Is there a gap in a chain of 3 species with biased exchange?

Each site of an infinite chain has the states |0⟩, |1⟩, |2⟩, and H = Σhᵢ, where hᵢ acts on 2 consecutive sites as P₁ + P₂ + 2P₃, with orthogonal projectors on
P₁: |01⟩ − 3|10⟩
P₂: 2|02⟩ − 3|20⟩
P₃: |12⟩ − 3|21⟩
Bound Δ, the infimum of the positive spectrum over all finite defects and domain walls between zero-energy states.

All bounds are rounded outwards (lower ones down, upper ones up). The factor after “at least” comes from the printed bounds, and is rounded down.

The moves conserve the counts N(1) and N(2). Up to period 3, the repeating patterns on which no term acts are 0, 1 and 2.

Upper bounds. H maps a finite defect in such patterns only to other shapes and positions of it, and any positive level among these is at least Δ (z is the Bloch phase per step, tried at ±1). A search of hundreds of defects for low levels gave these examples:
- …111 2 111… only hops, in steps of 1. On it 5H = 10 − 3z − 3z⁻¹. At z = 1 this is 4/5.
- …000 1 000… only hops, in steps of 1. On it 10H = 10 − 3z − 3z⁻¹. At z = 1 this is 2/5.
- …000 2 000… only hops, in steps of 1. On it 13H = 13 − 6z − 6z⁻¹. At z = 1 this is 1/13.

On 3 sites, h₁+h₂ splits the strings on which it acts into connected classes:
001 010 100 (and 1 more with this spectrum): [[1,−3,0], [−3,10,−3], [0,−3,9]]/10, eigenvalues 0, 7/10, 13/10
002 020 200 (and 1 more with this spectrum): [[4,−6,0], [−6,13,−6], [0,−6,9]]/13, eigenvalues 0, 7/13, 19/13
012 021 102 120 201 210: [[39,−78,−39,0,0,0], [−78,274,0,0,−60,0], [−39,0,157,−60,0,0], [0,0,−60,116,0,−78], [0,−60,0,0,103,−39], [0,0,0,−78,−39,351]]/130, eigenvalues 0, 0.496, 0.652, 1.51, 2.40, …
112 121 211 (and 1 more with this spectrum): [[1,−3,0], [−3,10,−3], [0,−3,9]]/5, eigenvalues 0, 7/5, 13/5

Lower bounds. Let εₘ be the least nonzero level of m consecutive terms with open ends. Terms more than 1 apart commute, so their products are ≥ 0, and ‖h‖ ≤ 2. Squaring the block and adding its translates, as Knabe did, then gives Δ ≥ (mεₘ − 2)/(m − 1), which no length below makes positive. A semidefinite program also finds a γ for which H² − γH splits into positive m-term pieces and positive distant products, so Δ ≥ γ.
m | largest matrix | εₘ ≥ | in the class of | unknowns in the program | γ | seconds
2 | 6 | 0.4964 | 012 | 3 | 0.0769230 | 0.04
3 | 12 | 0.3132 | 0122 | – | not run | 0.01
4 | 30 | 0.2291 | 01222 | – | not run | 0.03
5 | 90 | 0.1837 | 012222 | – | not run | 0.06
6 | 210 | 0.1562 | 0122222 | – | not run | 0.2

A short certificate, checked exactly, is M = {h₁,h₂} + ΣᵢΣ_P aᵢ(P) g(P) Pᵢ ≥ 0, where h = Σg(P) P:
projector | g | a₁, a₂ | g − Σa
P₁ | 1 | 2/3, 10/39 | 1/13
P₂ | 1 | 6/13, 6/13 | 1/13
P₃ | 2 | 1/2, 37/26 | 1/13
The anticommutators have total weight 1 at distance 1, as in H², and farther terms commute and have products ≥ 0. So the translates of M add up to at most H² − (1/13)H, and Δ ≥ 1/13. On each class of connected states on which a term acts, M is
001 010 100 (and 1 more with this spectrum): [[100,−417,351], [−417,1862,−1833], [351,−1833,2340]]/3900, eigenvalues 0, 0.0714, 1.03
002 020 200 (and 1 more with this spectrum): [[24,−60,36], [−60,150,−90], [36,−90,54]]/169, eigenvalues 0 (×2), 228/169
012 021 102 120 201 210: eigenvalues 0, 0.00677, 0.0243, 1.61, 4.25, …
112 121 211 (and 1 more with this spectrum): [[185,−633,234], [−633,2198,−897], [234,−897,585]]/650, eigenvalues 0, 0.300, 4.27

The certificate meets the last defect's level, so Δ = 1/13 exactly. The level ε₆ exceeds Δ by a factor of at least 2.0.